Ising ring of seven spins with a staggered mode

With Pauli matrices X, Y, Z, and no cut-off on the quanta, whose energy is the unit,
H = h + a†a + gV(a + a†), g = 0.2,
h = X₁ + X₂ + X₃ + X₄ + X₅ + X₆ + X₇ − 0.25(Z₁Z₂ + Z₁Z₇ + Z₂Z₃ + Z₃Z₄ + Z₄Z₅ + Z₅Z₆ + Z₆Z₇),
V = X₁ − X₂ + X₃ − X₄ − X₅ + X₆ − X₇.
Enclose the lowest energy E.

Bounds are rounded outwards (lower ones down, upper ones up). Gaps come from the printed numbers.

h has the lowest level −7.1098. With |A|² = A†A, dropping |a + gV|² leaves h − 0.04V² ≥ −7.1515, where
V² = 7 − 2(X₁X₂ − X₁X₃ + X₁X₄ + X₁X₅ − X₁X₆ + X₁X₇ + X₂X₃ − X₂X₄ − X₂X₅ + X₂X₆ − X₂X₇ + X₃X₄ + X₃X₅ − X₃X₆ + X₃X₇ − X₄X₅ + X₄X₆ − X₄X₇ + X₅X₆ − X₅X₇ + X₆X₇).
The bound ignores the commutators
C = [h, V] = −0.5i(Y₁Z₂ − Z₁Y₂ + Y₁Z₇ − Z₁Y₇ − Y₂Z₃ + Z₂Y₃ + Y₃Z₄ − Z₃Y₄ − Y₄Z₅ − Z₄Y₅ − Y₅Z₆ + Z₅Y₆ + Y₆Z₇ − Z₆Y₇),
D = [V, C] = 2(Y₁Y₂ + Z₁Z₂ + Y₁Y₇ + Z₁Z₇ + Y₂Y₃ + Z₂Z₃ + Y₃Y₄ + Z₃Z₄ − Y₄Y₅ + Z₄Z₅ + Y₅Y₆ + Z₅Z₆ + Y₆Y₇ + Z₆Z₇),
C†C = 3.5 − 0.5(X₁X₂ − Y₁Y₃ − Z₁Z₃ − Y₁Y₆ − Z₁Z₆ + X₁X₇ + X₂X₃ − Y₂Y₄ − Z₂Z₄ − Y₂Y₇ − Z₂Z₇ + X₃X₄ + Y₃Y₅ − Z₃Z₅ − X₄X₅ + Y₄Y₆ − Z₄Z₆ + X₅X₆ − Y₅Y₇ − Z₅Z₇ + X₆X₇) + 0.5(Y₁Z₂Y₃Z₄ − Y₁Z₂Z₃Y₄ − Z₁Y₂Y₃Z₄ + Z₁Y₂Z₃Y₄ − Y₁Y₂Z₃Z₇ + Y₁Z₂Y₃Z₇ + Z₁Y₂Z₃Y₇ − Z₁Z₂Y₃Y₇ − Y₁Z₂Y₄Z₅ − Y₁Z₂Z₄Y₅ + Z₁Y₂Y₄Z₅ + Z₁Y₂Z₄Y₅ − Y₁Z₂Y₅Z₆ + Y₁Z₂Z₅Y₆ + Z₁Y₂Y₅Z₆ − Z₁Y₂Z₅Y₆ + Y₁Z₂Y₆Z₇ − Y₁Z₂Z₆Y₇ − Z₁Y₂Y₆Z₇ + Z₁Y₂Z₆Y₇ + Y₁Y₃Z₄Z₇ − Y₁Z₃Y₄Z₇ − Z₁Y₃Z₄Y₇ + Z₁Z₃Y₄Y₇ − Y₁Y₄Z₅Z₇ − Y₁Z₄Y₅Z₇ + Z₁Y₄Z₅Y₇ + Z₁Z₄Y₅Y₇ − Y₁Y₅Z₆Z₇ + Y₁Z₅Y₆Z₇ + Z₁Y₅Z₆Y₇ − Z₁Z₅Y₆Y₇ + Y₂Z₃Y₄Z₅ + Y₂Z₃Z₄Y₅ − Z₂Y₃Y₄Z₅ − Z₂Y₃Z₄Y₅ + Y₂Z₃Y₅Z₆ − Y₂Z₃Z₅Y₆ − Z₂Y₃Y₅Z₆ + Z₂Y₃Z₅Y₆ − Y₂Z₃Y₆Z₇ + Y₂Z₃Z₆Y₇ + Z₂Y₃Y₆Z₇ − Z₂Y₃Z₆Y₇ − Y₃Z₄Y₅Z₆ + Y₃Z₄Z₅Y₆ + Z₃Y₄Y₅Z₆ − Z₃Y₄Z₅Y₆ + Y₃Z₄Y₆Z₇ − Y₃Z₄Z₆Y₇ − Z₃Y₄Y₆Z₇ + Z₃Y₄Z₆Y₇ − Y₄Z₅Y₆Z₇ + Y₄Z₅Z₆Y₇ − Z₄Y₅Y₆Z₇ + Z₄Y₅Z₆Y₇).

Eigenstates have ⟨[H, Va]⟩ = ⟨(C − V)a − gV²⟩ = 0. Adding cg times this and its adjoint turns the square into |a + g(1 − c)V − gcC|², and leaves h − g²[(1 + c²)V² − c(1 − c)D + c²C†C]. Its lowest level, a lower bound on E for any c, is at least −7.1508 at c = 0.03, −7.1506 at 0.05, −7.1502 at 0.1, −7.1505 at 0.15 and −7.1513 at 0.2 (near the best of eleven values tried, 50 ms in all). For c = 0.1 the operator is
h − 0.0404V² + 0.0036D − 0.0004C†C.

The adiabatic bound works with the coordinate q = (a + a†)/2 instead. The zero-point energy of an oscillator of frequency κ gives a†a ≥ (1 − κ²)q² − (1 − κ)/2, and what is left can be minimized at each q. The lowest level of h + 0.4qV is concave in q, so it lies above its chords, and its slope is at most 2.8 in size. At q = −1.6, −1.4, …, 1.6 it is at least −7.745, −7.665, −7.585, −7.506, −7.427, −7.347, −7.268, −7.189, −7.11, −7.032, −6.953, −6.875, −6.798, −6.721, −6.645, −6.571, −6.498. With κ = 0.7 the worst piece is −7.11 + 0.395q + 0.51q² − 0.15, at q ≈ −0.387, so E ≥ −7.337. A finer and wider grid gives −7.3182 at κ = 0.8, and a coherent state at q = −0.2 gives E ≤ −7.148.

Ritz gives −7.1476 with 1 quantum and −7.149103 with 2. From below, E ≥ x if every 128×128 pivot Fₙ = h + n − x − (n + 1)g²VFₙ₊₁⁻¹V is positive, where a completed square shows Fₙ ≥ n/2 for large n. With that and Ritz at 19 quanta, E is in [−7.1491337, −7.1491336] (0.5 s). Relative to the shift from h's level (≈ 0.0393) the gaps are 6.0% (square), 2.7% (commutator) and 430% (adiabatic).

uncertified means | h | V² | D | C†C
lowest level at c = 0 | −7.11 | 1.04 | 0.60 | 1.12
at c = 0.1 | −7.11 | 1.04 | 0.56 | 1.11
Ritz state, with ⟨a†a⟩ ≈ 0.039 | −7.11 | 1.03 | 0.52 | 1.11

As g varies, with the lower bounds on the left:
g | square | commutator (c) | adiabatic (κ) | E | coherent state
0.05 | −7.113 | −7.113 (0.1) | −7.160 (0.95) | [−7.113, −7.112] | −7.112
0.1 | −7.121 | −7.120 (0.1) | −7.211 (0.9) | [−7.120, −7.119] | −7.119
0.15 | −7.134 | −7.133 (0.1) | −7.264 (0.85) | [−7.132, −7.131] | −7.131
0.2 | −7.152 | −7.151 (0.1) | −7.319 (0.8) | [−7.150, −7.149] | −7.148
0.3 | −7.204 | −7.201 (0.1) | −7.477 (0.5) | [−7.199, −7.198] | −7.197
0.4 | −8.906 | −8.903 (0.02) | −9.382 (0.05) | [−8.889, −8.888] | −8.886